Li₃Be¹²⁺ as a kite: a lower bound from the local energy, built term by term

An electron moves around these fixed nuclei, with positions (x, y, z) in bohr:
  1: charge 4 at (0.547, 0, 0)
  2: charge 3 at (−0.713, 0, 0)
  3: charge 3 at (−0.293, 0.42, 0)
  4: charge 3 at (−0.293, −0.42, 0)
E is the ground-state energy. In atomic units, without the constant repulsion between the nuclei, H = −∇²/2 + V, where V is the sum over the nuclei of −(charge)/(distance from the nucleus). Write Δ for ∇².
A variational calculation with many Gaussians gives E ≈ −19.69 (computed). The task is to prove a lower bound without a basis set.

Terms that are alike share a coefficient, and are written as sums:
  Σ is over all the nuclei
  Σ_A is over nucleus 1
  Σ_B is over nucleus 2
  Σ_C is over nuclei 3 and 4
  Σ_K is over the pairs (2, 3) and (2, 4), 0.59 apart
  Σ_L is over the pair (3, 4), 0.84 apart
  Σ_M is over the pairs (1, 3) and (1, 4), 0.94 apart
  Σ_N is over the pair (1, 2), 1.3 apart
  Σ_T is over the triple (2, 3, 4)
  Σ_U is over the triple (1, 3, 4)
Inside a sum, a, b and d are the electron's distances from the first, second and third nucleus. So |∇a| = 1 and Δa = 2/a, and c = ∇a·∇b is the cosine of the angle between the directions to the two nuclei. Also r² = x² + y² + z².

The local energy of φ = exp(−S) is
  W = Hφ/φ = V + ΔS/2 − |∇S|²/2.
For any state ψ, integration by parts gives ⟨ψ|H − W|ψ⟩ = ∫|∇ψ − ψ∇φ/φ|²/2 ≥ 0, so E ≥ inf W (Barta's inequality). Here S must be finite inside the region. It may have cusps, but no kink across a surface, which would add a delta function to W. W is concave in the coefficients of S, so optimizing them is a convex problem with one constraint for each configuration, and only a few constraints are active. Adding a multiple of f to S changes W at the rate Δf/2 − ∇S·∇f. It can raise the best bound by at most its coefficient times the sum of these rates, weighted by the active constraints' Lagrange multipliers. Limits are for ε → 0⁺. Where W diverges, the constraint is that its leading coefficient is not negative, and the rates are those of that coefficient. The rates use the printed coefficients. Multipliers and optimized values are only computed. The multipliers add up to 1, apart from those where W diverges, and negligible ones are left out. “Proved” means that W ≥ the bound was verified for all configurations by interval arithmetic on boxes, with 1/r as a coordinate far away, and with each pole bounded through its coefficient. Proved bounds are rounded down, and the gaps and their percentages come from the bounds and E as printed.

Start with S = α Σ_A(a) + β Σ_B(a) + γ Σ_C(a), a product of orbitals on all the nuclei. W's poles at the nuclei must not be negative, so α ≥ 4, β ≥ 3 and γ ≥ 3. But far away all the ∇a are parallel, so |∇S|² tends to at least 169, and the best bound is only −169/2. S needs each cusp only near its own nucleus.

Each new term comes from a scan of simple ones, with additive constants sized from the variational calculation. Every candidate in turn is added, with all the coefficients roughly optimized, and one is picked by how close its bound comes to the computed E, with a penalty for a long formula. The other candidates shown are sampled afterwards, favouring those that gain, but leaving out any that beat it or nearly tie. Pairs of the candidates shown are tried too, though some may be skipped. A pair is kept only if it looks clearly better than those tried that include the term picked and have no tiny coefficient. The search also tries dropping a term that it added earlier, or changing any additive constant in it. These tries are reported only when they are adopted.

Round 1. About 340 candidates are tried for a term δf, including these:
  f = Σ_L(1/(a² + b²)), Δf = Σ_L(−12/(a² + b²)² + 8a²/(a² + b²)³ + 8b²/(a² + b²)³ + 16abc/(a² + b²)³).
  f = Σ_U(abd/(a + b + d)³).
  f = x²/(0.5 + r²), Δf = 2/(0.5 + r²) − 14x²/(0.5 + r²)² + 8r²x²/(0.5 + r²)³.
  f = ln(Σ(exp(−3a))), for which, with m for the sum, ∇m = Σ((−3 exp(−3a))∇a), Δm = Σ((9 − 6/a) exp(−3a)) and Δf = Δm/m − |∇m|²/m².
With all the coefficients optimized again:
  f | best δ | bound
  Σ_L(1/(a² + b²)) | no gain (meaning under about 1% of what is left to gain)
  Σ_U(abd/(a + b + d)³) | 42 | −28.1
  x²/(0.5 + r²) | no gain
  ln(Σ(exp(−3a))) | −1.3 | −20.5
Keep ln(Σ(exp(−3a))), so that S = α Σ_A(a) + β Σ_B(a) + γ Σ_C(a) + δ ln(Σ(exp(−3a))).
With δ = −1.3, γ = 0.1, β = 0.6 and α = 0.66, E ≥ −20.57 is proved, which leaves a gap of 0.88 to the computed E.
At the optimum, the active constraints are:
  (1) (−0.37, 0, 0.23), 0.41 from nucleus 2: multiplier 0.67
  (2) (−0.43, 0.52, 0), 0.17 from nucleus 3: multiplier 0.17
  (3) (−0.95, 0, 0), 0.24 from nucleus 2: multiplier 0.08
  (4) (0.65, 0, 0), 0.10 from nucleus 1: multiplier 0.08

Round 2. About 320 candidates are tried for a term ηf, including these:
  f = ln(1.5 Σ_A(exp(−4a)) + Σ_B(exp(−4a)) + Σ_C(exp(−4a))).
  f = ln(Σ_A(exp(−3a)) + 30 Σ_B(exp(−3a)) + Σ_C(exp(−3a))).
  f = Σ_L((a − b)⁴), Δf = Σ_L(8(a − b)³/a − 8(a − b)³/b + 24(1 − c)(a − b)²).
  f = Σ_K(ln(a² + b²)), Δf = Σ_K(12/(a² + b²) − 4a²/(a² + b²)² − 4b²/(a² + b²)² − 8abc/(a² + b²)²).
  f = ln(Σ_A(exp(−8a)) + Σ_B(exp(−8a)) + 1.5 Σ_C(exp(−8a))).
The rates are left out, because not all their weighted sums are reliable.
With all the coefficients optimized again:
  f | best η | bound
  ln(1.5 Σ_A(exp(−4a)) + Σ_B(exp(−4a)) + Σ_C(exp(−4a))) | 0.75 | −20.27
  ln(Σ_A(exp(−3a)) + 30 Σ_B(exp(−3a)) + Σ_C(exp(−3a))) | −0.45 | −20.33
  Σ_L((a − b)⁴) | −0.061 | −20.52
  Σ_K(ln(a² + b²)) | no gain
  ln(Σ_A(exp(−8a)) + Σ_B(exp(−8a)) + 1.5 Σ_C(exp(−8a))) | 0.029 | −20.43
Keep ln(1.5 Σ_A(exp(−4a)) + Σ_B(exp(−4a)) + Σ_C(exp(−4a))), so that S = α Σ_A(a) + β Σ_B(a) + γ Σ_C(a) + δ ln(Σ(exp(−3a))) + η ln(1.5 Σ_A(exp(−4a)) + Σ_B(exp(−4a)) + Σ_C(exp(−4a))).
With η = 0.75, δ = −2.5, γ = −0.04, β = 0.4 and α = 0.4, E ≥ −20.29 is proved, which leaves a gap of 0.60.

Round 3. About 310 candidates are tried for a term ζf, including these:
  f = Σ_B(√(0.2 + a²)), Δf = Σ_B(3/√(0.2 + a²) − a²/((0.2 + a²)√(0.2 + a²))).
  f = Σ_L(ab/(0.3 + a + b)), Δf = Σ_L(2a/(b(0.3 + a + b)) + 2b/(a(0.3 + a + b)) + 2c/(0.3 + a + b) − 2a(2 + c)/(0.3 + a + b)² − 2b(2 + c)/(0.3 + a + b)² + 4ab(1 + c)/(0.3 + a + b)³).
  f = Σ_L((a − b)⁴).
  f = Σ_N(b/(1 + a)), Δf = Σ_N(2/(b(1 + a)) − 2b/(a(1 + a)²) − 2c/(1 + a)² + 2b/(1 + a)³).
With all the coefficients optimized again:
  f | best ζ | bound
  Σ_B(√(0.2 + a²)) | 0.53 | −20.12
  Σ_L(ab/(0.3 + a + b)) | −1.4 | −20.21
  Σ_L((a − b)⁴) | no gain
  Σ_N(b/(1 + a)) | −0.45 | −20.21
Keep Σ_B(√(0.2 + a²)), so that S = α Σ_A(a) + β Σ_B(a) + γ Σ_C(a) + δ ln(Σ(exp(−3a))) + η ln(1.5 Σ_A(exp(−4a)) + Σ_B(exp(−4a)) + Σ_C(exp(−4a))) + ζ Σ_B(√(0.2 + a²)).
With ζ = 0.5, η = 0.74, δ = −2.5, γ = −0.04, β = −0.02 and α = 0.41, E ≥ −20.14 is proved, which leaves a gap of 0.45.

Round 4. About 300 candidates are tried for a term κf, including these:
  f = Σ_M(ln(a + b)), Δf = Σ_M(2/(a(a + b)) + 2/(b(a + b)) − 2(1 + c)/(a + b)²).
  f = ln(Σ(1/(1 + a))), for which, with m for the sum, ∇m = Σ((−1/(1 + a)²)∇a), Δm = Σ(2/(1 + a)³ − 2/(a(1 + a)²)) and Δf = Δm/m − |∇m|²/m².
  f = x²y²/(0.05 + r²)³, Δf = 2x²/(0.05 + r²)³ + 2y²/(0.05 + r²)³ − 66x²y²/(0.05 + r²)⁴ + 48r²x²y²/(0.05 + r²)⁵.
  f = x²y²/(0.5 + r²)³, Δf = 2x²/(0.5 + r²)³ + 2y²/(0.5 + r²)³ − 66x²y²/(0.5 + r²)⁴ + 48r²x²y²/(0.5 + r²)⁵.
  f = z²/√(0.05 + r²), Δf = −7z²/((0.05 + r²)√(0.05 + r²)) + 3r²z²/((0.05 + r²)²√(0.05 + r²)) + 2/√(0.05 + r²).
With all the coefficients optimized again:
  f | best κ | bound
  Σ_M(ln(a + b)) | −0.10 | −20.04
  ln(Σ(1/(1 + a))) | 1.5 | −20.02
  x²y²/(0.05 + r²)³ | no gain
  x²y²/(0.5 + r²)³ | no gain
  z²/√(0.05 + r²) | −0.017 | −20.11
Keep ln(Σ(1/(1 + a))), so that S = α Σ_A(a) + β Σ_B(a) + γ Σ_C(a) + δ ln(Σ(exp(−3a))) + η ln(1.5 Σ_A(exp(−4a)) + Σ_B(exp(−4a)) + Σ_C(exp(−4a))) + ζ Σ_B(√(0.2 + a²)) + κ ln(Σ(1/(1 + a))).
With κ = 1.5, ζ = 0.36, η = 0.74, δ = −2.63, γ = 0.117, β = 0.23 and α = 0.564, E ≥ −20.04 is proved, which leaves a gap of 0.35.
At the optimum, the active constraints are:
  (1) (−0.4, 0, 0.15), 0.35 from nucleus 2: multiplier 0.473
  (2) (0.4, 0, 0.42), 0.44 from nucleus 1: multiplier 0.29
  (3) (−0.42, 0.5, 0), 0.15 from nucleus 3: multiplier 0.16
  (4) (0.67, 0, 0), 0.12 from nucleus 1: multiplier 0.07
  (5) (−1/ε, 0, 0), far away: multiplier 0.006
  (6) (−0.73, 0, 0), 0.017 from nucleus 2: multiplier 0.001

Round 5. About 290 candidates are tried for a term νf, including these:
  f = x/(0.5 + r²), Δf = 8r²x/(0.5 + r²)³ − 10x/(0.5 + r²)².
  f = Σ_T(1/(a + b + d)).
  f = Σ_L(ln(0.5 + (a − b)²)), Δf = Σ_L(4(a − b)/(a(0.5 + (a − b)²)) − 4(a − b)/(b(0.5 + (a − b)²)) + 4(1 − c)/(0.5 + (a − b)²) + 8(a − b)²(c − 1)/(0.5 + (a − b)²)²).
  f = y²/(0.2 + r²)², Δf = 2/(0.2 + r²)² − 28y²/(0.2 + r²)³ + 24r²y²/(0.2 + r²)⁴.
With all the coefficients optimized again:
  f | rates at (1), (2), (3), (4), (5), (6) | weighted sum | best ν | bound
  x/(0.5 + r²) | 2.6, −1.1, 1.5, −2.6, 0, 1.9 | 0.97 | 0.16 | −19.94
  Σ_T(1/(a + b + d)) | −2.5, 0.81, 1.2, 1.2, 0, −31 | −0.70 | −0.019 | −20.02
  Σ_L(ln(0.5 + (a − b)²)) | 6.7, 1.7, −7.8, 1.3, 0, 3.8 | 2.5 | 0.019 | −19.98
  y²/(0.2 + r²)² | 6.8, 3.5, −1.1, 2.4, 0, 1.9 | 4.2 | 0.032 | −19.96
Keep x/(0.5 + r²), so that S = α Σ_A(a) + β Σ_B(a) + γ Σ_C(a) + δ ln(Σ(exp(−3a))) + η ln(1.5 Σ_A(exp(−4a)) + Σ_B(exp(−4a)) + Σ_C(exp(−4a))) + ζ Σ_B(√(0.2 + a²)) + κ ln(Σ(1/(1 + a))) + νx/(0.5 + r²).
With ν = 0.16, κ = 1.6, ζ = 0.3, η = 0.5, δ = −2.26, γ = 0.14, β = 0.28 and α = 0.67, E ≥ −19.95 is proved, which leaves a gap of 0.26.

In all, S = 0.67 Σ_A(a) + 0.28 Σ_B(a) + 0.14 Σ_C(a) − 2.26 ln(Σ(exp(−3a))) + 0.5 ln(1.5 Σ_A(exp(−4a)) + Σ_B(exp(−4a)) + Σ_C(exp(−4a))) + 0.3 Σ_B(√(0.2 + a²)) + 1.6 ln(Σ(1/(1 + a))) + 0.16x/(0.5 + r²)
gives E ≥ −19.95. The gap is 1.3% of the binding energy, −E.